Building the Kantorovich potential of four electrons on 10 sites of a triangular lattice

A finite lattice model has four electrons, at most one per site. Along two unit vectors at 60°, the sites are A (2,0), B (3,0), C (4,0), D (1,1), E (2,1), F (3,1), G (1,2), H (2,2), J (0,3), K (2,3):

   A B C
  D E F
   G H
  J   K

The screened pair energy 100 exp(−r/3)/r is rounded to w = 72, 32, 26, 16, 12, 8 at squared distances r² = 1, 3, 4, 7, 9, 13. The mean occupations are ρ = A 0.2, B 0.2, C 0.2, D 0.2, E 0.4, F 0.4, G 0.4, H 0.9, J 0.3, K 0.8. A plan is a mixture of configurations (lists of occupied sites) with these means, and V is the least mean repulsion of any plan. No quantum state with these occupations has less.

The pair energies are
   B  C  D  E  F  G  H  J  K
A 72 26 72 72 32 32 26 16 12
B    72 32 72 72 26 32 12 16
C       16 32 72 16 26  8 16
D          72 26 72 32 32 16
E             72 72 72 26 26
F                32 72 16 32
G                   72 72 32
H                      32 72
J                         26

Given any potential u on the sites, call a configuration's repulsion minus its sum of u its net energy. If c is the lowest of the 210 net energies, averaging gives V ≥ c + Σ u_i ρ_i. Start from the Hartree potential Σ_{j≠i} w_ij ρ_j, rounded: u = A 126, B 148, C 109, D 143, E 201, F 177, G 183, H 177, J 109, K 121. The lowest is AFGK, with c = 172 − 126 − 177 − 183 − 121 = −435, so V ≥ −435 + 618.4 = 183.4.

If every lowest configuration has at most k electrons in a set S, but ρ(S) > k, raising u on S by δ gains δ(ρ(S) − k), until a fuller configuration ties. Each step scans many sets for an S with a large gain. It lists the configurations that are lowest, then one that ties with them soonest and its present net energy.
1. S = HK has ρ = 1.7 but gets 1 from AFGK. BDHK has 2 there, at 200 − 148 − 143 − 177 − 121 = −389, so δ = 46. Now u = (126, 148, 109, 143, 201, 177, 183, 223, 109, 167), c = −481, V ≥ 215.6.
2. S = CFHJ has ρ = 1.8 but gets 1 from AFGK, BDHK. CDHK has 2 there, at 178 − 109 − 143 − 223 − 167 = −464, so δ = 17. Now u = (126, 148, 126, 143, 201, 194, 183, 240, 126, 167), c = −498, V ≥ 229.2.
3. S = EGHK has ρ = 2.5 but gets 2 from AFGK, BDHK, CDHK. CEHK has 3 there, at 244 − 126 − 201 − 240 − 167 = −490, so δ = 8. Now u = (126, 148, 126, 143, 209, 194, 191, 248, 126, 175), c = −514, V ≥ 233.2.
4. S = ADEGH has ρ = 2.1 but gets 2 from AFGK, BDHK, CDHK, CEHK. AGHK has 3 there, at 246 − 126 − 191 − 248 − 175 = −494, so δ = 20. Now u = (146, 148, 126, 163, 229, 194, 211, 268, 126, 175), c = −554, V ≥ 235.2.
5. S = EFGHJK has ρ = 3.2 but gets at most 3 from AFGK, AGHK, BDHK, CDHK, CEHK. EHJK has 4 there, at 254 − 229 − 268 − 126 − 175 = −544, so δ = 10. Now u = (146, 148, 126, 163, 239, 204, 221, 278, 136, 185), c = −584, V ≥ 237.2.
6. S = BDFHK has ρ = 2.5 but gets 2 from AFGK, AGHK, CEHK, EHJK. BGHK has 3 there, at 250 − 148 − 221 − 278 − 185 = −582, so δ = 2. Now u = (146, 150, 126, 165, 239, 206, 221, 280, 136, 187), c = −588, V ≥ 238.2.
7. S = BCFJ has ρ = 1.1 but gets at most 1 from AFGK, AGHK, BGHK, CEHK, DFHK, EHJK. CEHJ has 2 there, at 196 − 126 − 239 − 280 − 136 = −585, so δ = 3. Now u = (146, 153, 129, 165, 239, 209, 221, 280, 139, 187), c = −591, V ≥ 238.5.
8. S = AH has ρ = 1.1 but gets 1 from AFGK, BGHK, CEHJ, CEHK, DFHK, EHJK. AFGH has 2 there, at 266 − 146 − 209 − 221 − 280 = −590, so δ = 1. Now u = (147, 153, 129, 165, 239, 209, 221, 281, 139, 187), c = −592, V ≥ 238.6.

The lowest configurations can now be mixed into ρ, and such a plan attains the bound:
probability | configuration | repulsion | sum of u
0.2 | BGHK | 26 + 32 + 16 + 72 + 32 + 72 = 250 | 842
0.2 | DFHK | 26 + 32 + 16 + 72 + 32 + 72 = 250 | 842
0.2 | EHJK | 72 + 26 + 26 + 32 + 72 + 26 = 254 | 846
0.1 | AFGH | 32 + 32 + 26 + 32 + 72 + 72 = 266 | 858
0.1 | AFGK | 32 + 32 + 12 + 32 + 32 + 32 = 172 | 764
0.1 | CEHJ | 32 + 26 + 8 + 72 + 26 + 32 = 196 | 788
0.1 | CEHK | 32 + 26 + 16 + 72 + 26 + 72 = 244 | 836
Hence V = 0.2·250 + 0.2·250 + 0.2·254 + 0.1·266 + 0.1·172 + 0.1·196 + 0.1·244 = 238.6, which is 70.36 below the mean field, Σ_{i<j} w_ij ρ_i ρ_j = 308.96. Relative to that 70.36, the gap was 78% initially, 13% after step 2, 4.8% after step 4, 0.57% after step 6 and 0.14% after step 7.

Since c doesn't depend on ρ, the same u is a tangent bound for every other density:
charge moved | tangent bound | exact | an optimal plan
0.1 from E to D | 238.6 − 0.1·74 = 231.2 | 231.4 | 0.3 DFHK + 0.2 BGHK + 0.2 CEHJ + 0.1 AFGK + 0.1 AGHK + 0.1 EHJK
0.2 from J to A | 238.6 + 0.2·8 = 240.2 | 242.6 | 0.2 AFGH + 0.2 CEHK + 0.1 AEHK + 0.1 AFGK + 0.1 BDHK + 0.1 BGHK + 0.1 DFHK + 0.1 EHJK
0.4 from F to C | 238.6 − 0.4·80 = 206.6 | 211.6 | 0.2 BGHK + 0.2 CDHK + 0.2 CEHJ + 0.1 AGHK + 0.1 AHJK + 0.1 CEGK + 0.1 CEHK
0.4 from H to E | 238.6 − 0.4·42 = 221.8 | 230.8 | 0.2 EFGK + 0.1 AEHK + 0.1 AFGK + 0.1 BDHK + 0.1 BEHJ + 0.1 CEGK + 0.1 CEHJ + 0.1 DEHK + 0.1 EFJK